The equation of state of the Kondo lattice model on the chain

Spin-½ electrons move on an infinite one-dimensional lattice. Each site i also has a localized spin ½, labelled i′. The bonds are j–(j+1). Each site has two bonds.

  H = −Σ_bonds t T_ij + Σ_sites J_K S_i·S_i′,

with T_ij = Σ_σ (c†_iσ c_jσ + h.c.), n_i = n_i↑ + n_i↓ and S_i the spin at i. Here t = 1 and J_K = 2. Let e(n) be the ground-state energy per site at n electrons per site. What do bounds on it prove about the chemical potential, the charge gap at n = 1 and phase separation?

Bounds are rounded outwards (lower ones down, upper ones up), and the lines' intercepts down. Percentages come from the printed numbers.

Lower bounds come from Anderson's argument. In a symmetry-averaged state equivalent terms have equal means, so one cell of H − μ Σ n_i has the same mean as any cluster operator h with the same total coefficient for each type of term. That mean is at least the lowest level of h over all particle numbers. The coefficients are optimized on the sites 0 1 2, and then on 0 1 2 3 4, there with T_ij and S_i·S_j allowed on further pairs, in 2 s a point. Upper bounds are from matrix-product states of bond dimension up to 56. The gap between the two is given relative to the energy that the upper bound gains over uncorrelated sites, filled at random so as to minimize just the on-site terms.

At n = 1, with sites numbered from 1 as listed, the coefficients on three sites round to
  h = −(T_12 + T_23)/2 + 0.06(S_1·S_1′ + S_3·S_3′)/2 + 1.94 S_2·S_2′.
With 0, 1, 2, … electrons the lowest levels are about 0.00, −1.74, −1.875, −1.892, −1.875, −1.74, 0.00. The proved minimum gives e ≥ −1.8920.

The table's other lower bounds, including all those on 5 sites, come from separate certificates that are not shown. Unless stated otherwise, what follows uses the better lower bound in each row. Each certificate holds at every density, as a line of slope μ below e(n).
n | lower bound, 3 sites | lower bound, 5 sites | upper bound | uncorrelated sites | gap | the better bound's line
1/4 | −0.7713 | −0.7391 | −0.7196 | −0.3750 | 5.7% | −0.0914 − 2.591n
1/3 | −1.0284 | −0.9471 | −0.9255 | −0.5000 | 5.1% | −0.1461 − 2.403n
1/2 | −1.3642 | −1.2948 | −1.2665 | −0.7500 | 5.5% | −0.4038 − 1.782n
2/3 | −1.6348 | −1.5513 | −1.5192 | −1.0000 | 6.2% | −0.702 − 1.274n
3/4 | −1.7227 | −1.6507 | −1.6161 | −1.1250 | 7.0% | −0.8175 − 1.111n
1 | −1.8920 | −1.8572 | −1.8522 | −1.5000 | 1.4% | −1.8572
5/4 | −1.7227 | −1.6507 | −1.6161 | −1.1250 | 7.0% | −3.0407 + 1.112n
Exactly, e(0) = 0 and e(2) = 0.

Since e is convex, its slopes on either side of n lie between those of any chords to a lower and a higher density. The best chords give:
  n = 1/4: μ ≥ (−0.7391 − 0)/0.25 ≥ −2.96 and μ ≤ (−0.9255 + 0.7391)/(1/12) ≤ −2.23
  n = 1/3: μ ≥ (−0.9471 + 0.7196)/(1/12) ≥ −2.73 and μ ≤ (−1.2665 + 0.9471)/(1/6) ≤ −1.91
  n = 1/2: μ ≥ (−1.2948 + 0.9255)/(1/6) ≥ −2.22 and μ ≤ (−1.5192 + 1.2948)/(1/6) ≤ −1.34
  n = 2/3: μ ≥ (−1.5513 + 1.2665)/(1/6) ≥ −1.71 and μ ≤ (−1.8522 + 1.5513)/(1/3) ≤ −0.90
  n = 3/4: μ ≥ (−1.6507 + 1.2665)/0.25 ≥ −1.54 and μ ≤ (−1.8522 + 1.6507)/0.25 ≤ −0.80
  n = 1: μ ≥ (−1.8572 + 1.6161)/0.25 ≥ −0.97 and μ ≤ (−1.6161 + 1.8572)/0.25 ≤ 0.97
  n = 5/4: μ ≥ (−1.6507 + 1.8522)/0.25 ≥ 0.80 and μ ≤ (0 + 1.6507)/0.75 ≤ 2.21
The charge gap at n = 1, the jump of the slope, is at most 0.97 + 0.97 = 1.94. Chords cannot show that it is positive.

If two densities coexist, e is linear between them. That rules out these pairs, and any that enclose them:
  0 and 1/3: mixed with weights 1/4 and 3/4, they have energy at least −0.7104, but e(1/4) ≤ −0.7196;
  1/4 and 1/2: mixed with weights 2/3 and 1/3, they have energy at least −0.9244, but e(1/3) ≤ −0.9255;
  1/3 and 2/3: mixed with weights 1/2 and 1/2, they have energy at least −1.2492, but e(1/2) ≤ −1.2665;
  1/2 and 1: mixed with weights 1/2 and 1/2, they have energy at least −1.5760, but e(3/4) ≤ −1.6161;
  3/4 and 5/4: mixed with weights 1/2 and 1/2, they have energy at least −1.6507, but e(1) ≤ −1.8522;
  1 and 2: mixed with weights 3/4 and 1/4, they have energy at least −1.3929, but e(5/4) ≤ −1.6161.

At a given μ the density minimizes e − μn. A line a + sn and a trial value Φ of e − μn then require a + (s − μ)n ≤ Φ.
  At μ = −1.9 the state with n = 1/2 reaches −0.3165, so n ≥ (−0.3165 + 0.1461)/(−2.403 + 1.9) ≥ 0.33 and n ≤ (−0.3165 + 0.7020)/(−1.274 + 1.9) ≤ 0.62.
  At μ = −1.1 the state with n = 3/4 reaches −0.7911, so n ≥ (−0.7911 + 0.4038)/(−1.782 + 1.1) ≥ 0.56 and n ≤ (−0.7911 + 1.8572)/(0 + 1.1) ≤ 0.97.
  At μ = −0.4 the state with n = 1 reaches −1.4522, so n ≥ (−1.4522 + 0.8175)/(−1.111 + 0.4) ≥ 0.89 and n ≤ (−1.4522 + 1.8572)/(0 + 0.4) ≤ 1.02.
  At μ = 0.4 the state with n = 1 reaches −2.2522, so n ≥ (−2.2522 + 1.8572)/(0 − 0.4) ≥ 0.98 and n ≤ (−2.2522 + 3.0407)/(1.112 − 0.4) ≤ 1.11.